Delsarte–Yudin and Cohn–Woo three-point bounds for 29 particles on the sphere S⁶ with the Riesz repulsion 1/r²

N = 29 classical particles lie on the unit sphere in ℝ⁷, and r is the chord between two. The energy E sums 1/r² over all 406 pairs, and E₀ is its minimum.

Bounds are rounded outwards (lower ones down, upper ones up) after allowing for numerical error, which can move even a round value. The percentages that pairs and triples leave or close come from the printed bounds.

With t = x·y = 1 − r²/2, a pair has f(t) = 1/(2 − 2t). The zonal polynomials of S⁶ are P₁ = t, P₂ = (7t² − 1)/6, P₃ = (3t³ − t)/2, P₄ = (33t⁴ − 18t² + 1)/16, … By the addition theorem, each structure factor S_k = 1 + (2/29) Σ_pairs P_k(t) is a sum of squares. For h = Σ c_k P_k,
E = 420.5 c₀ − 14.5 h(1) + Σ_pairs (f − h) + 14.5 Σ_(k≥1) c_k S_k,
so E₀ ≥ 420.5 c₀ − 14.5 h(1) if h ≤ f and c₁, c₂, … ≥ 0.

Where should h touch f? The uniform moments are ⟨t^j⟩ = 0, 1/7, 0, 1/21, … If S₁ to S_m vanished, a particle's 28 partners would have Σ t^j = 29⟨t^j⟩ − 1 = −1, 22/7, −1, 8/21, … up to j = m. Rule m, the Gauss or Radau quadrature for these sums, puts w partners at each root t of a polynomial. As f's derivatives are nonnegative, its Hermite interpolant there is an h ≤ f. Each has c_k ≥ 0, and proves E₀ ≥ 14.5 Σ w f. The last column is the rule's own 1 + Σ w P_(m+1)(t), which no real configuration can make negative. All entries are calculated from the unrounded t and w.
m | polynomial | t (w) | f(t) | lower bound | S_(m+1)
1 | 28t + 1 | −1/28 (28) | 0.4828 | 195.9 | −3.6
2 | (t + 1)(63t − 5) | −1 (2.99), 0.079 (25.01) | 0.2500, 0.5431 | 207.81 | −3.0
3 | 49t² + 14t − 5 | −0.493 (9.71), 0.207 (18.29) | 0.3349, 0.6306 | 214.374 | 0.47
At m = 4 the rule needs w = −0.75 at t = −1. Rule 3 has S₅ = 2.2, S₆ = 1.3, S₇ = 0.25, S₈ = 0.95, S₉ = 1.3, and nothing negative up to k = 16, so by duality those degrees add nothing.

For an explicit h of degree 3, round the nodes to −0.5, −0.5, 0.2, 0.2 (doubled where h is tangent). Calculated unrounded and shown to 6 decimals, f's divided differences are
order 0: 0.333333, 0.333333, 0.625, 0.625
order 1: 0.222222, 0.416667, 0.78125
order 2: 0.277778, 0.520833
order 3: 0.347222
h = 0.333333 + 0.222222(t + 0.5) + 0.277778(t + 0.5)² + 0.347222(t + 0.5)²(t − 0.2)
= 0.496528 + 0.517361t + 0.555556t² + 0.347222t³
= 0.575893 + 0.633102 P₁ + 0.47619 P₂ + 0.231481 P₃.
Here f − h = (t + 0.5)²(t − 0.2)² f⁽⁴⁾(ξ)/24 ≥ 0, h(1) = 1.91667 and E₀ ≥ 214.37.

Could real particles follow rule 3? Call its shells A, B. The polynomials ℓ_a = Σ ℓ_ak P_k that are 1 on shell a and 0 on the others are 0.2959 − 1.4289 P₁, 0.7041 + 1.4289 P₁. Sums of their products would be uniform averages, so a pair in shell c, at t, would carry 29 Σ ℓ_ak ℓ_bk P_k(t)/n_k − ℓ_a(1)δ_bc − ℓ_b(1)δ_ac triangles with the other sides a and b, where n_k = 1, 7 counts harmonics. The table uses the unrounded t and ℓ.
ab on c | Gram determinant | count
AA on A | 0.032 | 0.637
AB on A | 0.572 | 8.077
BB on A | 0.629 | 10.21
AA on B | 0.572 | 4.29
AB on B | 0.629 | 5.423
BB on B | 0.889 | 11.863
The counts aren't all integers. About one particle, each of its B partners would see others at azimuthal cosines −0.56 (×5.423), 0.172 (×11.863), so (from the unrounded values) their structure factors on S⁵ would start 0, 0, 0.17, 0.91, 2.1, 0.89.

For three distinct particles x, y, z let u = x·y, v = x·z, p = y·z − uv and q = (1 − u²)(1 − v²). The zonal polynomials of the azimuths about x become Q₀ = 1, Q₁ = p, Q₂ = (6p² − q)/5, Q₃ = (8p³ − 3pq)/5, Q₄ = (80p⁴ − 48p²q + 3q²)/35, Q₅ = (24p⁵ − 20p³q + 3pq²)/7, … Averaged over triples, M_k[i, j] = 27⟨u^i v^j Q_k⟩ + ⟨u^(i+j) (1 − u²)^k⟩ is positive semidefinite, by the same addition theorem, and the Gram determinant requires q ≥ p². A semidefinite program adds this up to total degree D, and interval arithmetic verifies its bound.
D | moments | nearest shells t (w) with w > 0.06, uncertified | lower bound | seconds
6 | 22 | −0.49 (9.7), 0.21 (18.3) | no gain | 0.2
8 | 40 | −0.49 (9.7), 0.21 (18.3) | no gain | 0.3
10 | 66 | −0.49 (9.7), 0.21 (18.3) | no gain | 0.5
12 | 101 | −0.49 (9.7), 0.21 (18.3) | no gain | 1.2

The best of 1000 numerical descents has, numerically, 4 kinds of site (12 + 9 + 6 + 2), with t from −0.727 to 0.335. Its verified energy gives 214.374 ≤ E₀ ≤ 215.009. Random positions average 253.75, so the correlation energy (the amount that the upper bound saves) is 38.74. Pairs alone leave 1.6% of the correlation energy. Triples close 0% of that at D = 6, 0% at D = 8, 0% at D = 10 and 0% at D = 12, leaving 1.6%.